A Schur complement for the spin-1/2 XXZ model on a graph of five sites and five bonds

The bonds ⟨ij⟩ are 1–2, 1–3, 2–3, 3–4, 4–5. H = Σ J [Δ SᵢᶻSⱼᶻ − SᵢˣSⱼˣ − SᵢʸSⱼʸ], in the sector whose total Sᶻ is N below its maximum. Enclose the lowest eigenvalue E₀ for
  (a) N = 2; J = 4; Δ = 4
  (b) N = 2; J = 4; Δ = 3
  (c) N = 2; J = 8 on 3–4, 4–5 and 4 elsewhere; Δ = 3

Bounds, including intermediate ones, are rounded outwards (lower ones down, upper ones up). Percentages come from the rounded numbers as printed.

(a) No off-diagonal element is positive, so by Perron–Frobenius some ground state is nonnegative and has every symmetry. Up to the site permutation (1 2), the amplitudes (with their weights) are ψ₁ on ↓↓↑↑↑ (1), ψ₂ on ↓↑↓↑↑ (2), ψ₃ on ↓↑↑↓↑ (2), ψ₄ on ↓↑↑↑↓ (2), ψ₅ on ↑↑↓↓↑ (1), ψ₆ on ↑↑↓↑↓ (1), ψ₇ on ↑↑↑↓↓ (1). The weight w counts the configurations that share an amplitude. H is symmetric for the squared norm Σ wψ², and ⟨H⟩ = Σ wψ(Hψ)/Σ wψ². On the amplitudes, H acts as
  (Hψ)₁ = 4ψ₁ − 4ψ₂
  (Hψ)₂ = −2ψ₁ − 6ψ₂ − 2ψ₃
  (Hψ)₃ = −2ψ₂ − 14ψ₃ − 2ψ₄ − 2ψ₅
  (Hψ)₄ = −2ψ₃ − 6ψ₄ − 2ψ₆
  (Hψ)₅ = −4ψ₃ − 4ψ₅ − 2ψ₆
  (Hψ)₆ = −4ψ₄ − 2ψ₅ − 12ψ₆ − 2ψ₇
  (Hψ)₇ = −2ψ₆ + 12ψ₇

Single out ψ₃, which has the lowest diagonal entry. Call its index a, and write Hₐₖ for the coefficient of ψₖ in (Hψ)ₐ. The block Q of the other amplitudes has no positive off-diagonal element. So for any positive vector u, it exceeds the diagonal matrix of the ratios dₖ = (Qu)ₖ/uₖ by a sum of squares. Eliminating those amplitudes then proves H ≥ E, if E is below every dₖ and Σₖ HₐₖHₖₐ/(dₖ − E) ≤ Hₐₐ − E. With u = (1, 2, 3, 4, 6, 1) the ratios are −4, −7, −10, −7, −47/3, 0, and E = −16 passes:
  4/(−7 + 16) + 4/(−10 + 16) + 8/(−7 + 16) ≤ 2.0000 ≤ −14 + 16 = 2.

For an upper bound, ψ = (1, 4, 19, 6, 8, 11, 1) has Hψ = (−12, −64, −302, −96, −130, −174, −10) and ⟨H⟩ = (−12 − 512 − 11476 − 1152 − 1040 − 1914 − 10)/(1 + 32 + 722 + 72 + 64 + 121 + 1) ≤ −15.9091. Second-order perturbation theory, Hₐₐ − Σₖ HₐₖHₖₐ/(Hₖₖ − Hₐₐ), gives −14 − 1/2 − 1/2 − 4/5 = −15.8, provably too high.

Hence −16 ≤ E₀ ≤ −15.9091, a gap of 2.3% of the trial energy's depth below the best unsymmetrized configuration (at −12). Numerically (uncertified) E₀ ≈ −15.9121, so the lower bound has 97% of the slack.

(b) Now
  (Hψ)₁ = 3ψ₁ − 4ψ₂
  (Hψ)₂ = −2ψ₁ − 5ψ₂ − 2ψ₃
  (Hψ)₃ = −2ψ₂ − 11ψ₃ − 2ψ₄ − 2ψ₅
  (Hψ)₄ = −2ψ₃ − 5ψ₄ − 2ψ₆
  (Hψ)₅ = −4ψ₃ − 3ψ₅ − 2ψ₆
  (Hψ)₆ = −4ψ₄ − 2ψ₅ − 9ψ₆ − 2ψ₇
  (Hψ)₇ = −2ψ₆ + 9ψ₇

Single out ψ₃. With u = (1, 3, 5, 6, 8, 1) the ratios are −9, −17/3, −41/5, −17/3, −53/4, −7, and E = −13.35 passes:
  4/(−17/3 + 13.35) + 4/(−41/5 + 13.35) + 8/(−17/3 + 13.35) ≤ 2.3386 ≤ −11 + 13.35 = 2.35.

With u = (3, 9, 13, 17, 21, 2) the ratios are −9, −17/3, −107/13, −93/17, −93/7, −12, and E = −13.33 passes:
  4/(−17/3 + 13.33) + 4/(−107/13 + 13.33) + 8/(−93/17 + 13.33) ≤ 2.3243 ≤ −11 + 13.33 = 2.33.

For an upper bound, ψ = (1, 4, 16, 6, 8, 10, 1) has Hψ = (−13, −54, −212, −82, −108, −132, −11) and ⟨H⟩ = (−13 − 432 − 6784 − 984 − 864 − 1320 − 11)/(1 + 32 + 512 + 72 + 64 + 100 + 1) = −5204/391 ≤ −13.3094. Second-order perturbation theory gives −11 − 2/3 − 2/3 − 1 ≈ −13.333, provably too low.

Hence −13.33 ≤ E₀ ≤ −13.3094, a gap of 0.48% of the trial energy's depth below the best unsymmetrized configuration (at −9). Numerically E₀ ≈ −13.3116, so the lower bound has 89% of the slack.

(c) Now
  (Hψ)₁ = 9ψ₁ − 4ψ₂
  (Hψ)₂ = −2ψ₁ − 5ψ₂ − 4ψ₃
  (Hψ)₃ = −4ψ₂ − 17ψ₃ − 4ψ₄ − 2ψ₅
  (Hψ)₄ = −4ψ₃ − 5ψ₄ − 2ψ₆
  (Hψ)₅ = −4ψ₃ − 3ψ₅ − 4ψ₆
  (Hψ)₆ = −4ψ₄ − 4ψ₅ − 15ψ₆ − 4ψ₇
  (Hψ)₇ = −4ψ₆ + 9ψ₇

Single out ψ₃. With u = (2, 10, 13, 15, 25, 4) the ratios are −11, −27/5, −115/13, −29/3, −503/25, −16, and E = −20.24 passes:
  16/(−27/5 + 20.24) + 16/(−115/13 + 20.24) + 8/(−29/3 + 20.24) ≤ 3.2391 ≤ −17 + 20.24 = 3.24.

For an upper bound, ψ = (1, 6, 22, 8, 8, 14, 2) has Hψ = (−15, −120, −446, −156, −168, −282, −38) and ⟨H⟩ = (−15 − 1440 − 19624 − 2496 − 1344 − 3948 − 76)/(1 + 72 + 968 + 128 + 64 + 196 + 4) ≤ −20.1974. Second-order perturbation theory gives −17 − 4/3 − 4/3 − 4/7 ≈ −20.238, within the bounds.

Hence −20.24 ≤ E₀ ≤ −20.1974, a gap of 0.82% of the trial energy's depth below the best unsymmetrized configuration (at −15). Numerically E₀ ≈ −20.2034, so the lower bound has 86% of the slack.